Weighted clusters for the spin-1/2 ring-exchange model on a modulated triangular lattice, J = (1, 0.8, 0.6), K = 0.3

Spins 1/2 sit on an infinite triangular lattice with a periodic pattern of couplings. Its 2D cell has two sites (A1, A2), and A2(−1,0) is A2 shifted by (−1,0) cells. Each cell's six bonds form three symmetry classes:
class 1, J₁ = 1: A1–A2, A1–A2(−1,0) (making chains)
class 2, J₂ = 0.8: A1–A1(1,0), A2–A2(1,0) (making chains)
class 3, J₃ = 0.6: A1–A2(0,1), A1–A2(−1,1) (making chains)
H = Σ J Sᵢ·Sⱼ + K Σ R counts each bond once, with K = 0.3 and ħ = 1. Each cell has a term R on the rings A1–A2(−1,1)–A1(0,1)–A2(0,1) and A1–A2–A1(1,0)–A2(0,1). It is the cyclic permutation of the four spins plus its inverse. Bound the ground-state energy per site, e.

Bounds are rounded outwards (lower ones down, upper ones up). Unless stated otherwise, gaps and percentages come from the printed numbers.

Let c₁, c₂, c₃ be the means of ⟨S·S⟩ over each class and r that of ⟨R⟩ over the rings. Then e = c₁ + 0.8 c₂ + 0.6 c₃ + 0.3 r. One bond has S·S = −3/4, 1/4 at total spin 0, 1, with levels −0.75, 0.25 in class 1; −0.6, 0.2 in class 2; −0.45, 0.15 in class 3. R lies between −2 and 2. Term by term, e ≥ −0.75 − 2 × 0.6 − 0.45 = −2.4000.

Any state bounds e from above. These repeat a unit along the given cell vectors, perhaps with commuting or disjoint gates on top, so that interval arithmetic can evaluate them on the infinite lattice.
optimized unit | repeated by | e ≤
four unentangled spins | (1,1) (1,−1) | −0.35 + 10⁻⁶
one 16-site cluster | (4,0) (0,2) | −0.5622
one 16-site cluster joined by three 4-site gates | (4,0) (0,2) | −0.5719

For Anderson's cluster bound, spread one cell's total couplings, 2 for c₁, 1.6 for c₂, 1.2 for c₃ and 0.6 for r, over the matching terms in a cluster, to make an operator W. Averaged over its symmetry copies, ⟨W⟩ = 2e in the ground state, so e ≥ λ/2 for its lowest eigenvalue λ. The weights can be tuned, and other terms added with weights that cancel over equivalent places, since neither changes that average. These are five of 42 clusters tried with tuned weights, each the best trade-off of bound and simplicity in its size range, except V, picked as a weaker contrast:
I, a class-1 bond with four of its eight neighbours: A1, A2, A1(1,0), A2(−1,0), A1(0,−1), A2(0,1)
II, A1 with its six neighbours and one further site: A1, A2, A2(−1,0), A1(0,−1), A1(1,0), A1(−1,0), A2(0,1), A2(−1,1)
III, A1 with its six neighbours and four further sites: A1, A2, A2(−1,0), A1(0,−1), A2(0,1), A2(−1,1), A1(0,1), A1(1,0), A1(−1,0), A2(1,0), A2(−2,0)
IV, A1 with its six neighbours and six further sites: A1, A2, A2(−1,0), A1(0,−1), A2(0,1), A2(−1,1), A1(0,1), A1(1,0), A1(−1,0), A2(1,1), A2(−2,1), A1(1,1), A1(−1,1)
V, a triangle with seven of its nine neighbours and three further sites: A1, A1(1,0), A2(0,1), A2, A1(0,1), A1(1,1), A2(0,2), A2(1,1), A2(−1,1), A2(1,0), A2(−1,0), A1(0,−1), A1(1,−1)

The table has certified lower bounds on e, with the number of free weights in brackets. The gap is from a row's best bound to the best trial state's energy, relative to 0.6469, that state's depth below the infinite-temperature energy 0.075.
cluster | sites | bonds by class | equal weights | tuned weights | added pair terms | added four-site terms | gap | seconds
I | 6 | 3+2+4 | −1.0282 | −0.9605 (2) | none free | −0.9605 (3) | 60% | <0.1
II | 8 | 4+4+6 | −0.8914 | −0.7892 (6) | −0.7802 (8) | −0.7667 (26) | 30% | 0.2
III | 11 | 8+6+6 | −0.8225 | −0.7605 (10) | −0.7510 (18) | −0.7238 (131) | 23% | 7
IV | 13 | 10+8+8 | −0.7971 | −0.7250 (14) | −0.7187 (28) | not run | 23% | 3
V | 13 | 8+7+10 | −0.7961 | −0.7417 (14) | −0.7320 (30) | not run | 25% | 3
On IV, tuned weights close 32% of the gap from −0.7971 and added pair terms 2.8%.

Number the sites of IV from 1 to 13. Each row's terms share its weight evenly.
for | terms | equal weight | mean in a ground state of that W | tuned weight
c₁ | 1–2, 1–3 | 0.4 | −0.097 | 0.63
c₁ | 2–8, 3–9 | 0.4 | −0.336 | 0.11
c₁ | 5–7, 6–7 | 0.4 | −0.181 | 0.47
c₁ | 5–12, 6–13 | 0.4 | 0.034 | 0.57
c₁ | 10–12, 11–13 | 0.4 | −0.440 | 0.22
c₂ | 1–8, 1–9 | 0.4 | −0.170 | 0.55
c₂ | 2–3 | 0.2 | −0.205 | 0.13
c₂ | 5–6 | 0.2 | −0.214 | 0.37
c₂ | 5–10, 6–11 | 0.4 | −0.247 | 0.4
c₂ | 7–12, 7–13 | 0.4 | −0.293 | 0.15
c₃ | 1–5, 1–6 | 0.3 | −0.039 | 0.52
c₃ | 2–4, 3–4 | 0.3 | −0.117 | 0.17
c₃ | 5–8, 6–9 | 0.3 | 0.005 | 0.34
c₃ | 8–10, 9–11 | 0.3 | −0.113 | 0.17
r | 4–3–1–2 | 0.1 | −1.165 | 0.06
r | 1–2–8–5, 9–3–1–6 | 0.2 | −1.258 | 0.23
r | 1–6–7–5 | 0.1 | −1.099 | 0.18
r | 8–5–12–10, 9–11–13–6 | 0.2 | −1.306 | 0.13
Equal weights let c₁ be −0.440 on 10–12 but 0.034 on the equivalent 5–12. Tuning gives these two terms the weights 0.11 and 0.29, and both means become −0.143 in a mixture of the tuned W's lowest states. For total Sᶻ = 1/2, 3/2, 5/2, 7/2, 9/2, W's lowest levels are −1.4505, −1.4505, −1.3873, −1.2498, −0.7711, and no other sector goes below the least of them. With these rounded weights, interval Cholesky factorization proves W ≥ −1.4505, so e ≥ −0.7253. The table's −0.7250 comes from a separate certificate, with the weights tuned to seven decimals.

That optimum still tells apart operators that the lattice makes equivalent. Added terms equalize the sets (a), (b) and (c) in turn, each the best of up to four tried, using nine of the 14 further free weights.
set | added terms | mean just before its turn | weight
(a) | S·S on 1–4 | −0.088 | 0.104
(a) | S·S on 1–7 | −0.141 | 0.004
(a) | S·S on 2–5, 3–6 | −0.132 | −0.001
(a) | S·S on 8–12, 9–13 | −0.193 | −0.107
(b) | S·S on 1–12, 1–13 | 0.079 | −0.027
(b) | S·S on 2–6, 3–5 | 0.079 | −0.136
(b) | S·S on 2–10, 3–11 | 0.083 | −0.014
(b) | S·S on 4–8, 4–9 | 0.132 | 0.104
(b) | S·S on 7–8, 7–9 | 0.110 | 0.073
(c) | S·S on 2–9, 3–8 | 0.055 | −0.051
(c) | S·S on 5–13, 6–12 | 0.083 | 0.1
(c) | S·S on 7–10, 7–11 | 0.058 | −0.049
The 18 earlier weights are now 0.785, 0.181, 0.437, 0.482, 0.115, 0.539, 0.161, 0.369, 0.41, 0.121, 0.527, 0.26, 0.334, 0.079, 0.058, 0.234, 0.178, 0.13. With this rounding, W ≥ −1.4387, so e ≥ −0.7194, a gain of 0.0059. With unrounded weights, the three steps bring 51%, 37% and 12% of the gain. The table's −0.7187 comes from a separate certificate, with all 28 free weights tuned to seven decimals.

The best lower bound is the table's entry for IV with added pair terms, whose certificate isn't printed. So −0.7187 ≤ e ≤ −0.5719, which is 0.2219 to 0.3687 below the unentangled state's −0.35. Diagonalizing 16 sites with periods (4,0) (0,2) gives an uncertified −0.6844.
uncertified mean | optimum of cluster IV | best trial state | difference × coefficient in e
c₁ | −0.1499 | −0.2535 | −0.1036
c₂ | −0.2260 | −0.1848 | 0.0330
c₃ | −0.0605 | −0.0027 | 0.0347
r | −1.1721 | −0.5632 | 0.1827
The last column adds up to 0.1468, which is cluster IV's gap.

Retuning cluster IV, without added terms, at other values of K gives these bounds, beside its uncertified means:
K | e ≥ | c₁ | c₂ | c₃ | r
−0.3 | −0.7098 | −0.28 | 0.003 | −0.27 | 0.89
−0.1 | −0.5473 | −0.27 | −0.08 | −0.24 | 0.69
0.1 | −0.5159 | −0.16 | −0.32 | −0.04 | −0.80
0.5 | −0.9719 | −0.15 | −0.18 | −0.08 | −1.27
0.7 | −1.2300 | −0.15 | −0.14 | −0.09 | −1.30
1.1 | −1.7568 | −0.15 | −0.11 | −0.10 | −1.33
Used as a trial state at another K, the original ground state has energy e + (r)(K − 0.3), which can't be below that row's bound. Since e ≤ −0.5719, K = 1.1 gives r ≥ (−1.7568 + 0.5719)/0.8 ≥ −1.482 and K = 0.1 gives r ≤ (−0.5159 + 0.5719)/(−0.2) ≤ −0.280.